At which order in the interaction does each density-matrix bound fail? Carbamic acid (CH₃NO₂), (8e, 8o)

The model geometry is planar Cs, with these bond lengths in Å: C–N 1.35; C–O1 1.35; C–O2 1.20; N–H1 1.00; N–H2 1.00; O1–H3 0.97. Angles: O1–C–N 111°, O2–C–N 126°, H1–N–C 119°, H2–N–C 120°, H3–O1–C 109°. Dihedrals: O1–C–N–H1 180°, H3–O1–C–N 180°. H is the Coulomb Hamiltonian of 8 electrons in the 8 active orbitals of a ¹A′ CASSCF/cc-pVDZ solution, with 12 inner orbitals (10 a′, 2 a″) kept full. The orbitals listed are the canonical Hartree–Fock orbitals of this H. This finite model is defined by its integrals in double precision, and its lower bounds say nothing about the continuum.

Orbitals (Cs labels; main atomic weights):
1 (a′): σ(C–O, N–H); N 2s 25%, N 2p 22%, O1 2p 15%
2 (a′): σ(C–O1); O1 2p 43%, C 2p 18%, N 2p 12%
3 (a′): σ(N–H); N 2p 59%, H1 1s 19%
4 (a″): π(C–O2); O2 2p 76%, C 2p 19%
5 (a″): π*(C–N, C–O2); C 2p 55%, O2 2p 22%, non-valence 12%
6 (a′): σ*(N–H); H1 1s 37%, N 2s 21%, H2 1s 19%
7 (a′): σ*(C–O1, N–H2); H2 1s 30%, N 2p 18%, O1 2p 10%
8 (a′): σ*(C–O1, N–H1); C 2p 20%, N 2p 19%, H1 1s 14%

The determinant Φ with occupations |22220000⟩ lies at −243.8464 hartree. E is H's lowest singlet eigenvalue, in millihartree (mEh) from there, and −E will be called the correlation energy. Now let F be Φ's Fock operator and H(λ) = F + λ(H − F), with integrals again in double precision. E(λ) is its lowest singlet eigenvalue minus ⟨Φ|H(λ)|Φ⟩. How do the lower bounds on E(λ)/λ² depend on λ?

Energy bounds are rounded outwards (lower ones down, upper ones up). The gaps and percentages that follow come from the printed numbers, and are rounded up where marked ≤.

⟨H⟩ is linear in the one- and two-electron density matrices (the moments), so its minimum under conditions that every state obeys is a lower bound, here certified in interval arithmetic. The minimizing moments are called the optimum. With annihilators a, occupations n = a†a and their total N, ⟨B†B⟩ ≥ 0 for any linear combination B of monomials aa (D), a†a† (Q) or a†a (G). For aaa (T1) or a†aa (T2), the three-electron terms cancel in ⟨B†B + BB†⟩ ≥ 0. The moments are spin-invariant, and obey the sum rules ⟨X(N − 8)⟩ = ⟨XS_z⟩ = 0 for X = 1 or a†a.

The orbital energies are −951, −855, −699, −488, 459, 731, 771, 872 mEh. As λ → 0, E/λ² tends to the MP2 energy. In it, moving electrons i,j → a,b gives −c(x² + y² − xy)/Δ, with the repulsion integrals x = (i,a|j,b) and y = (i,b|j,a), the rise Δ in orbital energies, and c = 1, 2 or 4 orderings of the indices. The largest terms are:
4,4 → 5,5: (4,5|4,5) = 165, so −165²/1894 = −14.4
1,3 → 6,8: (1,6|3,8) = −72 and (1,8|3,6) = −36, so −4×(72² + 36² − 72×36)/3253 = −4.8
1,3 → 6,7: (1,6|3,7) = −60 and (1,7|3,6) = −26, so −4×(60² + 26² − 60×26)/3152 = −3.4
1,1 → 6,6: (1,6|1,6) = 104, so −104²/3364 = −3.2
1,2 → 7,8: (1,7|2,8) = −49 and (1,8|2,7) = −48, so −4×(49² + 48² − 49×48)/3449 = −2.7
3,3 → 7,8: (3,7|3,8) = 63, so −2×63²/3041 = −2.6
2,2 → 7,8: (2,7|2,8) = −63, so −2×63²/3353 = −2.4
From unrounded integrals, all terms add up to −56.67 (uncertified).

Bounds on E/λ², from above by the numerically exact full-CI state Ψ, with each gap as a share of that correlation energy. Pauli caps each spin orbital at one electron, and – was not solved.
λ | weight of Φ | upper | D+Pauli | DQ | DG | DQG | DQG+T1 | DQG+T1+T2
1/32 | 0.99998 | −57.2054 | −114974 (200885%) | −214.2 (274%) | −59.063 (3.2%) | −58.369 (2.0%) | −57.3502 (0.25%) | –
1/16 | 0.99992 | −57.7504 | −57605 (99648%) | −212.1 (267%) | −59.634 (3.3%) | −58.932 (2.0%) | −57.8896 (0.24%) | –
1/8 | 0.9996 | −58.8739 | −28923 (49027%) | −208.3 (254%) | −60.813 (3.3%) | −60.094 (2.1%) | −59.0022 (0.22%) | −58.8741 (≤ 0.00034%)
1/4 | 0.9985 | −61.2642 | −14587 (23710%) | −202.5 (231%) | −63.33 (3.4%) | −62.571 (2.1%) | −61.3766 (0.18%) | −61.2648 (0.00098%)
1/2 | 0.9927 | −66.7138 | −7436 (11046%) | −197.1 (195%) | −69.08 (3.5%) | −68.238 (2.3%) | −66.8463 (0.20%) | −66.7172 (0.0051%)
1 | 0.956 | −81.3687 | −3907 (4702%) | −218.3 (168%) | −84.68 (4.1%) | −83.58 (2.7%) | −81.743 (0.46%) | −81.3979 (0.036%)
2 | 0.547 | −143.716 | −2251 (1466%) | −1482 (931%) | −152.88 (6.4%) | −149.65 (4.1%) | −145.75 (1.4%) | −144.167 (0.31%)
−1/2 | 0.9961 | −49.3464 | −10362 (20898%) | −300 (508%) | −50.991 (3.3%) | −50.363 (2.1%) | −49.612 (0.54%) | −49.3476 (0.0024%)
−1 | 0.988 | −43.7541 | −5667 (12852%) | −919 (2000%) | −45.327 (3.6%) | −44.759 (2.3%) | −44.162 (0.93%) | −43.7595 (0.012%)
seconds at λ = 1 | – | – | 0.3 | 0.4 | 0.5 | 0.6 | 1.4 | 8.8

If a gap in E goes as λᵖ, then doubling λ multiplies the gap in E/λ² by 2ᵖ⁻².
conditions | λ | p
D+Pauli | 1/32 to 1/16 | 2 + log₂(57547.2496/114916.7946) = 1.0
DQ | 1/32 to 1/16 | 2 + log₂(154.3496/156.9946) = 2.0
DG | 1/32 to 1/16 | 2 + log₂(1.8836/1.8576) = 2.0
DQG | 1/32 to 1/16 | 2 + log₂(1.1816/1.1636) = 2.0
DQG+T1 | 1/32 to 1/16 | 2 + log₂(0.1392/0.1448) = 1.9
DQG+T1+T2 | 1/2 to 1 | 2 + log₂(0.0292/0.0034) = 5.1
To judge by these couplings: D+Pauli fails already at first order; DQ, DG, DQG and DQG+T1 get the second-order (MP2) term wrong; DQG+T1+T2 has an error that falls much faster than λ².

An eigenvalue is the least value of a condition's mean square over B with coefficients of norm 1. These are uncertified, like the moments below (– if above −10⁻⁵).
λ | 1/8 | 1/4 | 1/2 | 1 | 2 | −1/2 | −1
G at the DQ optimum | −0.0094 | −0.037 | −0.14 | −0.85 | −3.0 | −0.16 | −3.0
T1 at the DQG optimum | −0.00002 | −0.00009 | −0.00052 | −0.0037 | −0.040 | −0.00030 | −0.0015
T2 at the DQG optimum | −0.00007 | −0.00030 | −0.0015 | −0.0096 | −0.077 | −0.00088 | −0.0037

At λ = 1/4, the DQ optimum violates G, for example on orbital 5 [π*(C–N, C–O2)]. For B = a†₅↑a₅↓, B†B = (1−n₅↑)n₅↓ = n₅↓ − n₅↑n₅↓ has the rounded mean 0.0000 in Ψ, but −0.0015 in that optimum.

At λ = 1/4, the DQG optimum violates T1, for example on orbitals 1 [σ(C–O, N–H)], 2 [σ(C–O1)], 3 [σ(N–H)] and 6 [σ*(N–H)]. Take B₁ = a₆↑a₂↑a₁↑ and B₂ = a₆↑a₃↑a₁↑ (braces are anticommutators).
rounded mean of | Ψ | DQG
{B₁†, B₁} = n₁↑n₂↑n₆↑ + (1−n₁↑)(1−n₂↑)(1−n₆↑) = 1 − n₁↑ − n₂↑ − n₆↑ + n₁↑n₂↑ + n₁↑n₆↑ + n₂↑n₆↑ | 0.000074 | 0.000039
{B₂†, B₂} = n₁↑n₃↑n₆↑ + (1−n₁↑)(1−n₃↑)(1−n₆↑) | 0.000063 | 0.000015
{B₁†, B₂} = [n₁↑n₆↑ − (1−n₁↑)(1−n₆↑)]a†₂↑a₃↑ = −(1 − n₁↑ − n₆↑)a†₂↑a₃↑ | 0.000019 | 0.000050
In the last column the cross term's size exceeds the Cauchy–Schwarz limit √(0.000039×0.000015) = 0.000024. For B = B₁ − B₂, ⟨B†B + BB†⟩ = 0.000039 + 0.000015 − 2×0.000050 = −0.000046, against 0.000099 in Ψ.

At λ = 1/4, the DQG optimum violates T2, for example on orbitals 1 [σ(C–O, N–H)], 4 [π(C–O2)] and 5 [π*(C–N, C–O2)]. Take B₁ = a†₄↓a₅↓a₁↑ and B₂ = a†₁↓a₅↓a₄↑.
rounded mean of | Ψ | DQG
{B₁†, B₁} = n₁↑(1−n₄↓)n₅↓ + (1−n₁↑)n₄↓(1−n₅↓) = n₄↓ − n₁↑n₄↓ + n₁↑n₅↓ − n₄↓n₅↓ | 0.000866 | 0.000694
{B₂†, B₂} = (1−n₁↓)n₄↑n₅↓ + n₁↓(1−n₄↑)(1−n₅↓) | 0.000008 | −0.000002
{B₁†, B₂} = −[n₅↓ + (1−n₅↓)]a†₁↑a†₁↓a₄↓a₄↑ = −a†₁↑a†₁↓a₄↓a₄↑ | −0.000027 | −0.000113
The last column's −0.000002 for B₂ is already impossible, and the cross term makes it worse. For B = B₁ + 4B₂, ⟨B†B + BB†⟩ = 0.000694 − 16×0.000002 − 8×0.000113 = −0.000242, against 0.000778 in Ψ.

At λ = 2, the DQ optimum violates G, for example on orbitals 1 [σ(C–O, N–H)], 2 [σ(C–O1)] and 3 [σ(N–H)]. Take B₁ = a†₁↑a₂↓ and B₂ = a†₃↑a₂↓.
rounded mean of | Ψ | DQ
B₁†B₁ = (1−n₁↑)n₂↓ = n₂↓ − n₁↑n₂↓ | 0.057 | −0.102
B₂†B₂ = n₂↓(1−n₃↑) = n₂↓ − n₂↓n₃↑ | 0.081 | −0.182
B₁†B₂ = −n₂↓a†₃↑a₁↑ | 0.008 | −0.612
The last column's −0.182 for B₂ is already impossible, and the cross term makes it worse. For B = B₁ + B₂, ⟨B†B⟩ = −0.102 − 0.182 − 2×0.612 = −1.508, against 0.154 in Ψ.

At λ = −1, the DG optimum violates Q, for example on orbitals 3 [σ(N–H)], 4 [π(C–O2)] and 5 [π*(C–N, C–O2)]. Take B₁ = a†₃↑a†₃↓ and B₂ = a†₄↑a†₅↓.
rounded mean of | Ψ | DG
B₁†B₁ = (1−n₃↑)(1−n₃↓) = 1 − n₃↑ − n₃↓ + n₃↑n₃↓ | 0.0017 | 0.0015
B₂†B₂ = (1−n₄↑)(1−n₅↓) = 1 − n₄↑ − n₅↓ + n₄↑n₅↓ | 0.0001 | 0.0002
B₁†B₂ = a₃↓a₃↑a†₄↑a†₅↓ = a†₄↑a†₅↓a₃↓a₃↑ | 0.0000 | 0.0014
In the last column the cross term's size exceeds the Cauchy–Schwarz limit √(0.0015×0.0002) = 0.0005. For B = B₁ − B₂, ⟨B†B⟩ = 0.0015 + 0.0002 − 2×0.0014 = −0.0011, against 0.0018 in Ψ.

The DQ gap is 41 times the DG gap with repulsion (λ = 1), and 556 times it with attraction (λ = −1).